Young-diagram inequalities for an SU(3) strip with three sites and one pentagon per cell

For each n ∈ ℤ, the sites aₙ, bₙ and cₙ have three states (colours), P swaps two sites, and

H = Σₙ [P(aₙ, cₙ) + P(bₙ, aₙ₊₁) + P(aₙ, aₙ₊₁) + P(cₙ, bₙ₊₁)].

Bound the ground-state energy per cell, e, in exact rationals.

Bounds and percentage ranges are rounded outwards (lower ends down, upper ends up), but values after ≈ are rounded to the nearest. The gap and percentages come from the printed bounds.

Averaged over n, let x = ⟨P(aₙ, cₙ) + P(bₙ, aₙ₊₁)⟩/2, y = ⟨P(aₙ, aₙ₊₁)⟩ and z = ⟨P(cₙ, bₙ₊₁)⟩, so that e = 2x + y + z. A block here is two groups of sites, with one coupling inside each and one between them. The sum P(A) of all swaps in a group equals Σ(column − row) over the boxes of its Young diagram, which has at most three rows and is written by row lengths. The swaps across are P(A; B) = P(A ∪ B) − P(A) − P(B), and α⊗β → γ gives the diagrams of A, B and A ∪ B. A block's lowest level, averaged over its images under the lattice's symmetries, is a linear inequality on the means, and a linear program combines these.

Single bonds give x ≥ −1, y ≥ −1 and z ≥ −1, so e ≥ −2 − 1 − 1 = −4. Such blocks of three gain nothing in x, y and z alone.

Blocks of four sites:
- P(a₁, b₁, c₂; a₂) is least for [21]⊗[1] → [211], at −2 − 0 = −2, so 2x + y ≥ −2 (the last optimum had −3).
Then e = (2x + y) + z ≥ −2 − 1 = −3. An optimal point is x = −2/3, y = −2/3, z = −1. Such blocks of five or six gain nothing in x, y and z alone.

Bring in the uncoupled p = ⟨P(aₙ, bₙ₊₁) + P(cₙ, aₙ₊₂)⟩/2, which must cancel in the end:
- P(a₁, b₁, c₂, a₃; a₂) is least for [22]⊗[1] → [221], at −2 − 0 = −2, tied with [31]⊗[1] → [311], so x + y ≥ −1 (was −4/3).
- 2P(a₁, b₂; c₁) − P(a₁, b₂) is least for [11]⊗[1] → [111], at 2(−3 + 1) − (−1) = −3, tied with [2]⊗[1] → [21], so 2x + 2z − p ≥ −3.
- P(a₁, a₃; c₁, b₂) is least for [11]⊗[2] → [211], at −2 + 1 − 1 = −2, tied with [2]⊗[11] → [211] and [2]⊗[2] → [22], so x + p ≥ −1.
Then e = (x + y) + (1/3)(2x + 2z − p) + (1/3)(x + p) + (1/3)z ≥ −1 − 1 − 1/3 − 1/3 = −8/3 ≈ −2.6667. An optimal point is x = −2/3, y = −1/3, z = −1, p = −1/3.

All two-group blocks of up to six among seven consecutive sites (ordered a₁, b₁, c₁, a₂, …), with 12 unknowns, stay at −8/3. The uncoupled p was picked with hindsight, by trying subsets of the means in this program's certificate.

From above, take products of antisymmetrized blocks. A swap is −1 inside one, and between blocks its mean is the chance of equal colours. Periods of 1, 2, 3 and 4 cells were searched.
- Single sites, repeated every two cells: give colour 1 to a₁, b₁, colour 2 to c₁, a₂ and colour 3 to b₂, c₂. Then x = 0, y = 0 and z = 0, so e ≤ 0.
- Pairs, repeated every two cells: antisymmetrize b₁a₂ in colours {1, 2} and c₁b₂ in colours {1, 2}; give colour 3 to a₁, c₂. Then x = (3×0 − 1)/4 = −1/4, y = 0 and z = (−1 + 0)/2 = −1/2, so e ≤ −1.
- Up to three sites, repeated every cell: antisymmetrize a₁c₁b₂ in a singlet. Then x = (−1 + 1/3)/2 = −1/3, y = 1/3 and z = −1, so e ≤ −4/3 ≈ −1.3333.

Numerically, weighted clusters of 9 sites certify e ≥ −2.304 (0.6 s for the best cluster tried), and a matrix-product state of bond dimension 32 certifies e ≤ −2.044 (5 s). The gap between the rational bounds −8/3 and −4/3 is 1.33, about 39% of the best upper bound's depth below the infinite-temperature energy of 4/3. By the numerical bounds, the rational lower bound's own error is 27 to 47% of that gap.

The matrix-product state has x = −0.514, y = −0.173, z = −0.844 and p = −0.003 (uncertified). Its excess over −8/3, which includes its own error, is the sum of each inequality's slack times its multiplier:

inequality | slack | multiplier | product
x + y ≥ −1 | 0.313 | 1 | 0.313
2x + 2z − p ≥ −3 | 0.287 | 1/3 | 0.096
x + p ≥ −1 | 0.483 | 1/3 | 0.161
z ≥ −1 | 0.156 | 1/3 | 0.052

These products, from the rounded means, add up to 0.622.